Three-photon Rabi model: can a converged truncation be trusted?

A doublet (σz = ±1, σ₊ = σ₋† = |↑⟩⟨↓|) couples to an untruncated oscillator a. In units of a's quantum,
H = a†a + 0.5σz + 0.04(a³ + a†³)(σ₊ + σ₋).
Among the states that H connects to |2,↓⟩ (two quanta), the lowest level seems to settle when a few are kept. Is that plateau the sector's ground energy?

Bounds are rounded outwards (lower ones down, upper ones up).

a³σ₊ annihilates |2,↓⟩, and a†³σ₊ and a†³σ₋ alternately generate |2,↓⟩, |5,↑⟩, |8,↓⟩, |11,↑⟩, |14,↓⟩, …. In this chain d(n) = ⟨n|H|n⟩ and β(n) = ⟨n−1|H|n⟩², counting sites from 0.
|6j+2,↓⟩: d(2j) = (6j+2) − 0.5 = 6j + 1.5, β(2j) = 0.0016(6j+2)(6j+1)(6j).
|6j+5,↑⟩: d(2j+1) = (6j+5) + 0.5 = 6j + 5.5, β(2j+1) = 0.0016(6j+5)(6j+4)(6j+3).
Thus d = 1.5, 5.5, 7.5, 11.5, 13.5, 17.5, 19.5, 23.5, … and β = 0, 0.096, 0.5376, 1.584, 3.4944, 6.528, 10.944, 17.0016, ….

Cut after sites 1, 2, 3, 4, 6 and 8, the chain gives the upper bounds 1.47614230, 1.47560454, 1.47558973, 1.47558927, 1.47558926 and 1.47558926.

Further along, a flat wave of alternating sign has about this energy:
n | (d(n) + d(n+1))/2 | β(n+1) | β(n+2) | mean d minus both √β
2 | 9.5 | 1.584 | 3.4944 | 6.37
4 | 15.5 | 6.528 | 10.944 | 9.64
10 | 33.5 | 62.832 | 80.9856 | 16.6
20 | 63.5 | 419.328 | 481.1136 | 21.1
40 | 123.5 | 3050.4 | 3277.2096 | 11.0
100 | 303.5 | 44950.656 | 46294.6176 | −124
200 | 603.5 | 352557.216 | 357836.6976 | −588
400 | 1203.5 | 2792538.336 | 2813464.8576 | −2145
1000 | 3003.5 | 43373025.696 | 43503101.3376 | −10178

Far out, d grows as 6j and √β as √0.3456·j^(3/2). Put the amplitudes 1, −1, … on the 2 sites from n = 2j, which have one link between them. The energy is (Σd − 2Σ√β)/2:
j | Σd | Σ√β ≥ | energy ≤
20 | 247 | 55.23 | 68.3
100 | 1207 | 593.76 | 9.8
200 | 2407 | 1671.08 | −467.5
400 | 4807 | 4714.78 | −2311.2
2000 | 24007 | 52607.65 | −40604.1
Its leading term is (0 − 2·√0.3456/2)j^(3/2) ≈ −0.588j^(3/2), which tends to −∞. So H has no lower bound in this sector, and 1.47558926 is not a ground-state energy.

Longer cuts give 1.47558926 after site 42, −19.07 after site 70 and −234 after site 140.